A bulk donor with uniaxial chiral spin–orbit coupling, in a Zeeman field

In effective atomic units, H = ½p² + 1.5(σ_xp_x + σ_yp_y) + 0.2σ_zp_z − ½σ_z − 1/r, with Pauli matrices σ. Enclose E, the lowest level with J_z = L_z + σ_z/2 = 3/2, in the 3D continuum.

Bounds, including intermediate ones, are rounded outwards (lower ones down, upper ones up). Gaps and percentages come from the printed numbers.

Without the attraction, H₀ has the lowest band ½p² − √((1.5p_x)² + (1.5p_y)² + (0.2p_z − 0.5)²). At its minimum the spin makes an angle with the field whose cosine is 50/221, and the energy is E₀ = −1.5²/2 − 0.5²/4.42 ≈ −1.18156.

Absorbing the coupling into a matrix gauge field costs at most (0.04 + 2.25 + 2.25)/2, so the diamagnetic inequality gives E ≥ −0.5 − 2.27 − 0.5 = −3.27. Giving 0.125p² to the attraction puts its lowest level in this sector, n = 2, at −0.125/0.25. Then the band of H₀ − 0.125p² starts at −1.5²/1.5 − 0.75·0.5²/4.42 ≥ −1.5425. Together, E ≥ −2.0425. From above, the trial function r e^(−λr) with nℓ, m, spin = 2p, 1, ↑ has ⟨H⟩ = 0.5λ² − 0.5λ − 0.5, and λ = 0.5 gives E ≤ −0.625.

To prove E ≥ ε, show that H − ε has no negative eigenvalue. For a share t of the kinetic energy, write H − ε = [t(p² + λ²)/2 − 1/r] + W. The bracket is diagonal in the Sturmians, which are Coulomb functions with the common exponent λ and ⟨1/r⟩ = 1, here times i^ℓ. Its entries are tλn − 1, with n = radial nodes + ℓ + 1, so only the first few are negative. If W ≥ 0, then W ≥ WP(PWP)⁻¹PW for any projector P (Aronszajn), and with P on a few Sturmians that leaves a finite matrix. For one function φ, with w = ⟨s, Wφ⟩ on each Sturmian s, the determinant changes sign, so that one negative eigenvalue is lifted, if ⟨φ, Wφ⟩ + Σw²/(tλn − 1) < 0. Sturmians left out of a table have w = 0.

Take t = 0.21, λ = 2 and ε = −1.89. Then the band of H₀ − 0.105p² starts at −1.5²/1.58 − 0.79·0.5²/4.42 ≥ −1.46874. That is at least ε + tλ²/2 = −1.47, so W ≥ 0. For the single Sturmian φ with nℓ, m, spin = 2p, 1, ↑,
  Wφ = [3.16/r − 0.11 + 1.5(σ_xp_x + σ_yp_y) + 0.2σ_zp_z − ½σ_z]φ.
The table has each operator's element between s and φ at λ = 1. By scaling, w is their sum with the weights −0.11/2 = −0.055, 1.5, 0.2 and −0.5/2 = −0.25, plus 3.16 for s = φ.
s (nℓ, m, spin) | overlap | σ_xp_x + σ_yp_y | σ_zp_z | σ_z | w | tλn − 1 | w²/(tλn − 1)
2p, 1, ↑ | 2 | 0 | 0 | 2 | 2.550 | −0.16 | −40.64
3p, 1, ↑ | −1 | 0 | 0 | −1 | 0.3050 | 0.26 | 0.3578
3d, 2, ↓ | 0 | −2 | 0 | 0 | −3.000 | 0.26 | 34.62
3d, 1, ↑ | 0 | 0 | 1 | 0 | 0.2000 | 0.26 | 0.1538
The last column and ⟨φ, Wφ⟩ = 2.550 add up to −3.0 < 0. That lifts the bracket's only negative entry, so E ≥ −1.89.

Now P takes all Sturmians with n ≤ N. The upper bound is Rayleigh–Ritz's in the same shells, with its own λ, and both are checked in interval arithmetic.
N | functions | λ | t | lower | upper | gap/binding | seconds, given λ
2 | 1 | 1.9 | 0.22 | −1.89 | −0.6 | 2.8 | 0.009
3 | 4 | 1.8 | 0.195 | −1.76 | −1.46 | 0.65 | 0.01
4 | 9 | 1.8 | 0.18 | −1.710 | −1.552 | 0.34 | 0.01
6 | 25 | 1.8 | 0.163 | −1.659 | −1.632 | 0.058 | 0.01
8 | 49 | 1.8 | 0.16 | −1.6483 | −1.6445 | 0.0082 | 0.01
11 | 100 | 1.8 | 0.16 | −1.646640 | −1.646503 | 2.9e-4 | 0.02
15 | 196 | 1.8 | 0.16 | −1.64658308 | −1.6465813 | 3.8e-6 | 0.04
21 | 400 | 1.8 | 0.16 | −1.6465823804 | −1.6465823783 | 4.5e-9 | 0.2
With E₀ = −2089/1768, the binding energy obeys 0.4650212923 ≤ E₀ − E ≤ 0.4650212945, and relative gaps use its lower end. The earlier lower bounds fall short of the best upper one by 349% (diamagnetic inequality), 85% (shared kinetic energy) and 52% (one-function projection).

Perturbation theory from −1/8 adds −0.5 at first order, and −4.52 (ℓ = 2) at second order. Its total, −5.15, is below the best lower bound by 753% of the binding energy.

Keeping only the lowest angular momenta, at N = 11 and the same λ, with t searched afresh:
max ℓ | its weight in ψ at N = 21 (uncertified) | lower | upper
1 | 0.5097 | −1.89 | −0.6
2 | 0.3320 | −1.76 | −1.52
3 | 0.0969 | −1.703 | −1.586
4 | 0.0393 | −1.666 | −1.630
5 | 0.0144 | −1.6551 | −1.6391

The best Ritz function's moments (uncertified), with the first trial's in brackets, are ⟨1/r⟩ ≈ 0.658 (0.250), ⟨r⟩ ≈ 1.84 (5.00), ⟨σ_xp_x + σ_yp_y⟩ ≈ −1.59 (0), ⟨σ_zp_z⟩ ≈ −0.0258 (0) and ⟨σ_z⟩ ≈ 0.252 (1.00).

Varying the Zeeman field:
Zeeman field | E₀ | binding at least | at most
0 | −1.125 | 0.44861 | 0.44862
0.25 | −1007/884 | 0.45767 | 0.45768
0.5 | −2089/1768 | 0.46502 | 0.46503
1 | −2389/1768 | 0.47226 | 0.47227
2 | −3589/1768 | 0.41697 | 0.41698
So the binding energy isn't monotonic in it.

The sector's lowest level of H + gσ_z is concave in g, and its slope is the mean ⟨σ_z⟩. So the chords between lower bounds at ±g and E ≤ −1.6465823783 enclose that mean.
g | lower at g | lower at −g | mean ≥ | ≤
0.1 | −1.6235095199 | −1.6738313591 | 0.230 | 0.273
0.01 | −1.6440864796 | −1.6491200500 | 0.2495 | 0.2538
0.002 | −1.6460798573 | −1.6470865742 | 0.25126 | 0.25210